Testing a local energy checked on a grid for a soft Coulomb potential in three dimensions

(a) A particle in three dimensions has H = −∇² + V with V = −10/√(1 + r²) (ħ²/2m = 1). E₀ is its lowest energy. The ground state has no node, so work among radial states. Here ∇²ψ = ψ″ + 2ψ′/r, with weight r². Put y = 1/√(1 + r²) ∈ (0, 1], so that y′ = −ry³, r² = 1/y² − 1 and V = −10y. Let C be the least value of Hξ/ξ at y = 1/4, 1/2 and 1, where ξ > 0 has −ξ′/ξ = 2ry². Prove or refute the claim E₀ ≥ C.
(b) A particle in three dimensions has H = −∇² + V with V = −10/√(1 + r²) (ħ²/2m = 1). E₀ is its lowest energy with angular momentum ℓ = 2. Writing ψ = r²Yf(r), with Y a spherical harmonic, makes f a radial function in 7 dimensions, with ∇²f = f″ + 6f′/r and weight r⁶. Put y = 1/√(1 + r²) ∈ (0, 1], so that y′ = −ry³, r² = 1/y² − 1 and V = −10y. Let C be the least value of Hξ/ξ at y = 1/4, 1/2 and 1, where ξ > 0 stands for f and has −ξ′/ξ = r(y + y²). Prove or refute the claim E₀ ≥ C.

Bounds are rounded outwards (lower ones down, upper ones up). Gaps and percentages come from the rounded numbers as printed.

(a) The local energy is −10y + (2y² + 4y⁴) − (4y² − 4y⁴) = −10y − 2y² + 8y⁴, with the values
  y = 1/4: −5/2 − 1/8 + 1/32 = −83/32
  y = 1/2: −5 − 1/2 + 1/2 = −5
  y = 1: −10 − 2 + 8 = −4
so C = −5. But at y = 2/3 it is −20/3 − 8/9 + 128/81 = −484/81, which is lower, so Barta's inequality with ξ does not give C.

Take ψ = φ = y³, so that ψ′/φ = −3ry². Averaging over the normalized φ², ⟨yⁿ⁺²⟩/⟨yⁿ⟩ = (n + 3)/(n + 6) and ⟨y⟩ = 32/(15π) (a ratio of beta functions), so ⟨y⟩ = 32/(15π), ⟨y²⟩ = 1/2 and ⟨y⁴⟩ = 5/16. Then
  kinetic = ⟨9y² − 9y⁴⟩ = 9/2 − 45/16 = 27/16
  potential = ⟨−10y⟩ = −64/(3π)
and E₀ ≤ 27/16 − 64/(3π) < −5.10. That is less than C, so the claim is false.

A valid lower bound. For real W(r), integrating ‖ψ′ + Wψ‖² by parts gives H = A†A + U, with A = d/dr + W and U = V + div W − W², where div W = W′ + 2W/r. As A†A ≥ 0, E₀ ≥ inf U, and a number lies under U if the difference can be written with no negative term. With W = ary, U = −a² + (2a − 10)y + a²y² + ay³, and inf U is largest near a = 1.71. For W = 5ry/3,
  div W = 10y/3 + 5y³/3 and W² = 25/9 − 25y²/9
  U = −25/9 − 20y/3 + 25y²/9 + 5y³/3
  U + 83/15 = 124/45 − 20y/3 + 25y²/9 + 5y³/3 = (5/3)y(y − 2/3)² + 5(y − 20/27)² + 44/3645 ≥ 0
so E₀ ≥ −83/15 > −5.54.

So −5.54 ≤ E₀ ≤ −5.10, a gap of 9.5% of the zero-point energy (4.65). Numerically (uncertified) E₀ ≈ −5.354. On the same scale the lower bound misses it by 4.0%, and the upper by 5.5%. C = −5 lies above the numerical E₀ by 7.6% of that scale.

(b) The local energy is −10y + (6y + 5y² + y³ + 2y⁴) − (1 + 2y − 2y³ − y⁴) = −1 − 6y + 5y² + 3y³ + 3y⁴, with the values
  y = 1/4: −1 − 3/2 + 5/16 + 3/64 + 3/256 = −545/256
  y = 1/2: −1 − 3 + 5/4 + 3/8 + 3/16 = −35/16
  y = 1: −1 − 6 + 5 + 3 + 3 = 4
so C = −35/16 = −2.1875. But at y = 1/3 it is −1 − 2 + 5/9 + 1/9 + 1/27 = −62/27, which is lower, so Barta's inequality with ξ does not give C.

For real W(r), integrating ‖f′ + Wf‖² by parts gives H = A†A + U, with A = d/dr + W and U = V + div W − W², where div W = W′ + 6W/r. With W = r(ay + by²), U = −a² + (−2ab + 6a − 10)y + (a² − b² + 5b)y² + (2ab + a)y³ + (b² + 2b)y⁴, and inf U is largest near a = 1.45 and b = −0.333. For W = r(23y/16 − 5y²/16),
  div W = 69y/8 − 25y²/16 + 23y³/16 − 5y⁴/8 and W² = 529/256 − 115y/128 − 63y²/32 + 115y³/128 − 25y⁴/256
  U = −529/256 − 61y/128 + 13y²/32 + 69y³/128 − 135y⁴/256
  U + 109/50 = (y − 1/3)²(1 − y)(87/256 + 135y/256) + (1/4)(y − 13/24)² + 143/57600 ≥ 0
so E₀ ≥ −109/50 = −2.18. That exceeds C, so the claim is true here.

Upper bound. The mean energy of any trial state is at least E₀. Take f = φ = y⁴, so that f′/φ = −4ry². Averaging over the normalized φ², ⟨yⁿ⁺²⟩/⟨yⁿ⟩ = (n + 1)/(n + 8) and ⟨y⟩ = 32/(35π) (a ratio of beta functions), so ⟨y⟩ = 32/(35π), ⟨y²⟩ = 1/8 and ⟨y⁴⟩ = 3/80. Then
  kinetic = ⟨16y² − 16y⁴⟩ = 2 − 3/5 = 7/5
  potential = ⟨−10y⟩ = −64/(7π)
and E₀ ≤ 7/5 − 64/(7π) < −1.5102.

So −2.1800 ≤ E₀ ≤ −1.5102, a gap of 31% of the binding energy. Numerically (uncertified) E₀ ≈ −2.16288. On the same scale the lower bound misses it by 0.79%, and the upper by 30%. C = −2.1875 lies below the numerical E₀ by 1.1% of that scale.